Which excitation classes a density-matrix bound needs: 1,4-azaborine (C₄H₆BN) with B–H1 at 2.3 Å, (8e, 8o)

The model geometry is planar C2v, with these bond lengths in Å: B–C1, B–C4 1.52; C1–C2, C3–C4 1.35; C2–N, C3–N 1.36; B–H1 1.17; C1–H2, C4–H6 1.08; C2–H3, C3–H5 1.08; N–H4 1.01. Angles: C4–B–C1 113°, C2–C1–B 120°, H2–C1–B 124°, H3–C2–C1 124°. From there B–H1 is set to 2.3 Å, the pieces moving rigidly. H is the Coulomb Hamiltonian of 8 electrons in the 8 natural orbitals of a ¹A₁ CASSCF/6-31G solution, with 17 inner orbitals (10 a₁, 7 b₂) kept full. This finite model is defined by its integrals in double precision, and its lower bounds say nothing about the continuum.

Orbitals (C2v labels; main atomic weights):
1 (b₁): π(C–N); N 2p 66%, C2/C3 2p 31%
2 (b₁): π(B–C, C–C); C1/C4 2p 57%, B 2p 21%
3 (a₂): π(C–C); C2/C3 2p 57%, C1/C4 2p 43%
4 (a₁): σ(B–H1); H1 1s 57%, B 2p 30%
5 (a₁): σ*(B–H1); H1 1s 43%, B 2p 37%
6 (a₂): π*(C–C); C1/C4 2p 57%, C2/C3 2p 43%
7 (b₁): π*(C–C, C–N); C2/C3 2p 58%, N 2p 21%
8 (b₁): π*(B–C); B 2p 66%, C1/C4 2p 29%

The determinant Φ with occupations |22220000⟩ lies at −233.8621 hartree. E is H's lowest singlet eigenvalue, in millihartree (mEh) from there, and −E will be called the correlation energy. If operators are sorted by whether each index is filled or empty in Φ, which classes tighten the lower bound?

Energy bounds are rounded outwards (lower ones down, upper ones up). The gaps and percentages that follow come from the printed numbers.

⟨H⟩ is linear in the one- and two-electron density matrices (the moments), so its minimum under conditions that every state obeys is a lower bound, here certified in interval arithmetic. The minimizing moments are called the optimum. With annihilators a, occupations n = a†a and their total N, ⟨B†B⟩ ≥ 0 for any linear combination B of monomials aa (D), a†a† (Q) or a†a (G). For aaa (T1) or a†aa (T2), the three-electron terms cancel in ⟨B†B + BB†⟩ ≥ 0. The moments are spin-invariant, and obey the sum rules ⟨X(N − 8)⟩ = ⟨XS_z⟩ = 0 for X = 1 or a†a.

Full CI (492 ¹A₁ functions) gives a state Ψ with the leading weights |22220000⟩ 0.832, |22202000⟩ 0.091, |21120110⟩ 0.014, |22020200⟩ 0.012, |20220200⟩ 0.0069, |12120110⟩ 0.0066 and occupations 1.977, 1.940, 1.929, 1.800, 0.200, 0.076, 0.060, 0.018. Ψ proves E ≤ −112.898 and is numerically exact, so a lower bound's gap to that is its own slack. DQG gives E ≥ −124.18 in 0.08 s, a gap of 11.282 mEh, or 10% of the correlation energy.

Write o for an annihilator on the filled orbitals 1, 2, 3 and 4, and v for one on the empty 5, 6, 7 and 8. The column Φ has ⟨B†B⟩, or ⟨B†B + BB†⟩, in Φ for a monomial B on distinct spin orbitals. Moments are uncertified. Barring one class of monomials from the B of DQG gives:
class | monomials | Φ | E ≥ without it | factor on the gap
oo (D) | C(8,2) = 28 | 1 | −130.21 | ×1.53
ov (D) | 8×8 = 64 | 0 | −128.82 | ×1.41
vv (D) | C(8,2) = 28 | 0 | −131.18 | ×1.62
o†o† (Q) | C(8,2) = 28 | 0 | −131.31 | ×1.63
o†v† (Q) | 8×8 = 64 | 0 | −129.77 | ×1.50
v†v† (Q) | C(8,2) = 28 | 1 | −130.92 | ×1.60
o†o (G) | 8×8 = 64 | 0 | −372 | ×23.0
o†v (G) | 8×8 = 64 | 0 | −272.2 | ×14.1
v†o (G) | 8×8 = 64 | 1 | −248.0 | ×12.0
v†v (G) | 8×8 = 64 | 0 | −393 | ×24.8

Without vv, the optimum violates D, for example on orbitals 4 [σ(B–H1)], 5 [σ*(B–H1)] and 8 [π*(B–C)]. Take B₁ = a₈↓a₈↑ and B₂ = a₅↓a₄↑.
rounded mean of | Ψ | optimum
B₁†B₁ = n₈↑n₈↓ | 0.003 | 0.006
B₂†B₂ = n₄↑n₅↓ | 0.001 | 0.000
B₁†B₂ = a†₈↑a†₈↓a₅↓a₄↑ | 0.000 | 0.023
In the last column B₂ has a mean square of about zero, which by Cauchy–Schwarz leaves no room for such a cross term. For B = B₁ − B₂, ⟨B†B⟩ = 0.006 + 0.000 − 2×0.023 = −0.040, against 0.004 in Ψ.

Without o†o†, the optimum violates Q, for example on orbitals 3 [π(C–C)], 4 [σ(B–H1)] and 5 [σ*(B–H1)]. Take B₁ = a†₅↑a†₅↓, B₂ = a†₄↑a†₄↓ and B₃ = a†₃↑a†₃↓.
rounded mean of | Ψ | optimum
B₁†B₁ = (1−n₅↑)(1−n₅↓) = 1 − n₅↑ − n₅↓ + n₅↑n₅↓ | 0.899 | 0.897
B₂†B₂ = (1−n₄↑)(1−n₄↓) = 1 − n₄↑ − n₄↓ + n₄↑n₄↓ | 0.099 | 0.095
B₃†B₃ = (1−n₃↑)(1−n₃↓) = 1 − n₃↑ − n₃↓ + n₃↑n₃↓ | 0.020 | 0.022
B₁†B₂ = a₅↓a₅↑a†₄↑a†₄↓ = a†₄↑a†₄↓a₅↓a₅↑ | −0.297 | −0.295
B₁†B₃ = a₅↓a₅↑a†₃↑a†₃↓ = a†₃↑a†₃↓a₅↓a₅↑ | 0.000 | −0.007
B₂†B₃ = a₄↓a₄↑a†₃↑a†₃↓ = a†₃↑a†₃↓a₄↓a₄↑ | 0.000 | 0.029
For B = B₁ + 3B₂ − 2B₃, the last column gives ⟨B†B⟩ = 0.897 + 9×0.095 + 4×0.022 − 6×0.295 + 4×0.007 − 12×0.029 = −0.250, against 0.088 in Ψ.

Without v†v, the optimum violates G, for example on orbitals 2 [π(B–C, C–C)], 5 [σ*(B–H1)] and 7 [π*(C–C, C–N)]. Take B₁ = a†₇↑a₅↓ and B₂ = a†₂↑a₅↓.
rounded mean of | Ψ | optimum
B₁†B₁ = n₅↓(1−n₇↑) = n₅↓ − n₅↓n₇↑ | 0.096 | 0.149
B₂†B₂ = (1−n₂↑)n₅↓ = n₅↓ − n₂↑n₅↓ | 0.004 | 0.047
B₁†B₂ = −n₅↓a†₂↑a₇↑ | −0.001 | −0.359
In the last column the cross term's size exceeds the Cauchy–Schwarz limit √(0.149×0.047) = 0.084. For B = B₁ + B₂, ⟨B†B⟩ = 0.149 + 0.047 − 2×0.359 = −0.522, against 0.098 in Ψ.

Now add one three-index class to DQG. An eigenvalue is the least value of a condition's mean square over B with coefficients of norm 1, here at the DQG optimum (– if above −10⁻⁵).
class | monomials | Φ | eigenvalue | E ≥ | gap closed
ooo (T1) | C(8,3) = 56 | 1 | – | −124.18 | 0%
oov (T1) | C(8,2)×8 = 224 | 0 | −0.0084 | −121.93 | 20%
ovv (T1) | 8×C(8,2) = 224 | 0 | −0.0094 | −122.11 | 18%
vvv (T1) | C(8,3) = 56 | 1 | – | −124.18 | 0%
o†oo (T2) | 8×C(8,2) = 224 | 0 | −0.0040 | −124.09 | 0.8%
o†ov (T2) | 8×8×8 = 512 | 0 | −0.0090 | −122.25 | 17%
o†vv (T2) | 8×C(8,2) = 224 | 1 | – | −124.18 | 0%
v†oo (T2) | 8×C(8,2) = 224 | 1 | – | −124.18 | 0%
v†ov (T2) | 8×8×8 = 512 | 0 | −0.0080 | −122.04 | 19%
v†vv (T2) | 8×C(8,2) = 224 | 0 | −0.0025 | −124.11 | 0.6%

Within oov, the DQG optimum violates T1, for example on orbitals 1 [π(C–N)], 2 [π(B–C, C–C)], 3 [π(C–C)], 6 [π*(C–C)] and 7 [π*(C–C, C–N)]. Take B₁ = a₆↑a₂↑a₁↑ and B₂ = a₇↑a₃↑a₁↑ (braces are anticommutators).
rounded mean of | Ψ | DQG
{B₁†, B₁} = n₁↑n₂↑n₆↑ + (1−n₁↑)(1−n₂↑)(1−n₆↑) = 1 − n₁↑ − n₂↑ − n₆↑ + n₁↑n₂↑ + n₁↑n₆↑ + n₂↑n₆↑ | 0.020 | 0.017
{B₂†, B₂} = n₁↑n₃↑n₇↑ + (1−n₁↑)(1−n₃↑)(1−n₇↑) | 0.011 | 0.003
{B₁†, B₂} = [n₁↑ + (1−n₁↑)]a†₂↑a†₆↑a₇↑a₃↑ = a†₂↑a†₆↑a₇↑a₃↑ | 0.012 | 0.012
In the last column the cross term's size exceeds the Cauchy–Schwarz limit √(0.017×0.003) = 0.007. For B = B₁ − 2B₂, ⟨B†B + BB†⟩ = 0.017 + 4×0.003 − 4×0.012 = −0.019, against 0.016 in Ψ. Alone, this 2×2 block gives E ≥ −123.94, closing 2.1% of the gap.

Two classes in the same B also bring their cross terms. The best six of the 21 pairs within T1 or T2:
pair | their separate shares | E ≥ | gap closed
oov with ovv | 20% and 18% | −119.58 | 41%
o†ov with v†ov | 17% and 19% | −120.41 | 33%
o†vv with v†ov | 0% and 19% | −120.44 | 33%
oov with vvv | 20% and 0% | −120.47 | 33%
o†ov with v†vv | 17% and 0.6% | −120.47 | 33%
o†oo with v†ov | 0.8% and 19% | −120.50 | 33%

Across oov and ovv, the DQG optimum violates T1, for example on orbitals 1 [π(C–N)], 4 [σ(B–H1)], 5 [σ*(B–H1)] and 7 [π*(C–C, C–N)]. Take B₁ = a₅↑a₄↓a₁↑ and B₂ = a₇↓a₅↑a₄↑.
rounded mean of | Ψ | DQG
{B₁†, B₁} = n₁↑n₄↓n₅↑ + (1−n₁↑)(1−n₄↓)(1−n₅↑) = 1 − n₁↑ − n₄↓ − n₅↑ + n₁↑n₄↓ + n₁↑n₅↑ + n₄↓n₅↑ | 0.0009 | 0.0013
{B₂†, B₂} = n₄↑n₅↑n₇↓ + (1−n₄↑)(1−n₅↑)(1−n₇↓) | 0.0007 | −0.0001
{B₁†, B₂} = −[n₅↑ + (1−n₅↑)]a†₁↑a†₄↓a₇↓a₄↑ = −a†₁↑a†₄↓a₇↓a₄↑ | 0.0001 | −0.0009
The last column's −0.0001 for B₂ is already impossible, and the cross term makes it worse. For B = B₁ + 2B₂, ⟨B†B + BB†⟩ = 0.0013 − 4×0.0001 − 4×0.0009 = −0.0027, against 0.0041 in Ψ. Alone, this 2×2 block gains next to nothing.

Across o†ov and v†ov, the DQG optimum violates T2, for example on orbitals 1 [π(C–N)], 4 [σ(B–H1)], 5 [σ*(B–H1)] and 7 [π*(C–C, C–N)]. Take B₁ = a†₁↑a₅↑a₄↑ and B₂ = a†₇↓a₅↑a₄↓.
rounded mean of | Ψ | DQG
{B₁†, B₁} = (1−n₁↑)n₄↑n₅↑ + n₁↑(1−n₄↑)(1−n₅↑) = n₁↑ − n₁↑n₄↑ − n₁↑n₅↑ + n₄↑n₅↑ | 0.0006 | 0.0002
{B₂†, B₂} = n₄↓n₅↑(1−n₇↓) + (1−n₄↓)(1−n₅↑)n₇↓ | 0.0006 | −0.0001
{B₁†, B₂} = [n₅↑ + (1−n₅↑)]a†₄↑a†₇↓a₄↓a₁↑ = a†₄↑a†₇↓a₄↓a₁↑ | −0.0001 | 0.0009
The last column's −0.0001 for B₂ is already impossible, and the cross term makes it worse. For B = B₁ − B₂, ⟨B†B + BB†⟩ = 0.0002 − 0.0001 − 2×0.0009 = −0.0017, against 0.0014 in Ψ. Alone, this 2×2 block gains next to nothing.

From the best pair, classes are added according to the eigenvalue that they expose at the last optimum.
added | eigenvalue | spin-adapted operators | E ≥ | gap over −E | DQG gap closed | seconds
oov, ovv | −0.0096 | 176 | −119.58 | 5.9% | 41% | 0.2
ooo | −0.0064 | 200 | −117.31 | 3.9% | 61% | 0.3
vvv | −0.0022 | 224 | −116.48 | 3.2% | 68% | 0.3
v†ov | −0.0015 | 416 | −116.34 | 3.0% | 69% | 0.4
o†vv | −0.0015 | 504 | −116.06 | 2.8% | 72% | 0.5
o†oo | −0.0042 | 592 | −115.53 | 2.3% | 77% | 0.6
o†ov | −0.0035 | 784 | −114.745 | 1.6% | 84% | 1.1
v†oo | −0.00063 | 872 | −114.335 | 1.3% | 87% | 1.0
v†vv | −0.00069 | 960 | −113.263 | 0.32% | 97% | 1.2

With 18% of the operators, oov and ovv bring 42% of what all of T1 and T2 bring.